Free energy of the Ising model with couplings of both signs on the bow-tie lattice with two types of bond

The infinite bow-tie lattice has sites A and B in each cell (x,y). With a bare letter meaning cell 0, the bonds of type 1 are the translates of A–A(1,0), A–B and A–B(0,−1); those of type 2 are the translates of A–B(−1,0) and A–B(−1,−1). Each site has a spin + or −, and δᵢⱼ is 1 for equal spins and 0 otherwise. The Boltzmann weight has a factor (11/10)^δᵢⱼ for each bond of type 1 and (1/6)^δᵢⱼ for each bond of type 2. Up to a shift of the energy's zero, that is H = −ΣJσᵢσⱼ with βJ₁ = 0.048 and βJ₂ = −0.896. Z sums these weights on a box of N sites with free boundaries. Bound p = lim (ln Z)/N, which is −βf per site.

Bounds are rounded outwards (lower ones down, upper ones up). Gaps and percentages come from the printed numbers.

Label sublattices by x mod 2, and give the states +, − independent probabilities (26/27, 1/27) on A₀; (1/27, 26/27) on A₁; (29/30, 1/30) on B₀; (1/30, 29/30) on B₁. By Gibbs–Bogoliubov, p is at least any state's entropy plus its mean log weight, here 0.1523 + 0.9678 ln(11/10) + (11/162) ln(1/6), so p ≥ 0.1228.

Order the sites by y, then x, then letter, and write the weight as a product of one factor W per site, which depends on that site and on a few earlier ones, its shield. Summing over the last site turns its W into a number R(shield), and so on backwards, so each site multiplies Z by between min R and max R. Moving a positive factor from some sites in one W to their translates in another leaves p unchanged, and can make R more even. Each site is numbered 0, and its shield 1, 2, … is the first k of its list, but always includes those before the semicolon, with which it interacts.
A: B(−1,0), A(−1,0), B(0,−1), B(−1,−1); B(1,−1), B(2,−1), B(−2,0), B(3,−1), B(−3,0), B(4,−1), B(−4,0), B(5,−1)
B: A; B(0,−1), B(−1,0), B(1,−1), B(2,−1), B(−2,0), B(3,−1), B(−3,0), B(4,−1), B(−4,0), B(5,−1), B(−5,0)
Shield states are listed up to reversing all spins.

With nothing moved, only the sites that interact with site 0 matter.
A: W = (11/10)^(δ₀₂ + δ₀₃) · (1/6)^(δ₀₁ + δ₀₄), so R(++++) = 0.034 + 1 = 1.034, R(+++−) = R(+−−−) = 0.20167 + 0.16667 ≈ 0.3683, R(++−+) = R(+−++) = 0.031 + 1.100 = 1.131, R(++−−) = R(+−+−) = 2×0.18333 ≈ 0.3667, R(+−−+) = 0.028 + 1.210 = 1.238.
B: W = (11/10)^δ₀₁, and R = 11/10 + 1 = 21/10 always.
Hence, rounding outwards, 0.3666 × 21/10 ≤ e^(2p) ≤ 1.238 × 21/10, and −0.131 ≤ p ≤ 0.478.

At k = 2, move factors from 2,4 of A to 0,3 of A; 1,2 of A to 0,1 of B; 1,4 of A to 0,2 of B and 1,2 of B to 0,3 of A.
A: W = (11/10)^(δ₀₂ + δ₀₃) · (1/6)^(δ₀₁ + δ₀₄) · (53/57)^(δ₀₃ − δ₂₄) · (58/57)^δ₁₂ · (12/37)^δ₁₄ · (51/49)^δ₀₃, so R(++++) = 0.3665, R(+++−) = 0.3682, R(++−+) = 0.3887, R(++−−) = 0.3671, R(+−++) = 0.009591 + 0.356757 ≈ 0.3663, R(+−+−) = 0.3880, R(+−−+) = 0.3888, R(+−−−) = 0.1792 + 0.2099 = 0.3891.
B: W = (11/10)^δ₀₁ · (57/58)^δ₀₁ · (37/12)^δ₀₂ · (49/51)^δ₁₂, so R(++) = 3.202 + 0.961 = 4.163, R(+−) = 1.081 + 3.083 = 4.164.
Hence, rounding outwards, 0.3663 × 4.163 ≤ e^(2p) ≤ 0.3892 × 4.165, and 0.210 ≤ p ≤ 0.242.

Next, arbitrary moved factors are optimized for each side separately, the lower one by a local search. The upper bound is then the Markov entropy decomposition, which replaces the entropy per site by that of a site given its shield. Gaps are relative to Δ = p + 0.1312, the gain over uniformly random states, which is 0.358 at the midpoint of the best bounds.
k | shield states | p ≥ | p ≤ | gap/Δ | time
1 | 9 | −0.068 | 0.433 | 140% | 0.06 s
2 | 10 | 0.212 | 0.240 | 7.8% | 0.06 s
3 | 12 | 0.212 | 0.240 | 7.8% | 0.05 s
4 | 16 | 0.2262 | 0.2274 | 0.34% | 0.05 s
6 | 64 | 0.226750 | 0.226828 | 0.022% | 0.06 s
8 | 256 | 0.2267859 | 0.2267925 | 0.0018% | 0.1 s
10 | 1,024 | 0.22678889 | 0.22678950 | 0.00017% | 0.7 s
12 | 4,096 | 0.226789165 | 0.226789226 | 1.7×10⁻⁵% | 15 s

Adding B(1,−1) for B at k = 4 divides the gap by 23, while adding B(−1,0) for B at k = 3 doesn't change it to the digits shown. The table's lower bounds first beat the product state's at k = 2. The Bethe approximation, 0.22734, lies 0.15% of Δ above the best upper bound. At k = 8, the upper bound is 0.478 with nothing moved, no better with one-site factors, 0.226995 with pairs, no better with triples and 0.2267925 with four-site factors, as with all factors.

The local distribution that attains the k = 12 upper bound has, uncertified, ⟨δᵢⱼ⟩ = 0.516 on type 1 and ⟨δᵢⱼ⟩ = 0.142 on type 2, against 0.645 and 0.068 in the product state. With the weight (1/6)^(δᵢⱼ) changed to w^(δᵢⱼ), w = 250/1503 gives p ≤ 0.226505149 and w = 167/1000 gives p ≤ 0.227073796. As p is convex in ln w, with slope ⟨δᵢⱼ⟩ on type 2, chords to p ≥ 0.226789165 prove 0.14214 ≤ ⟨δᵢⱼ⟩ ≤ 0.14246, averaged over bonds of type 2.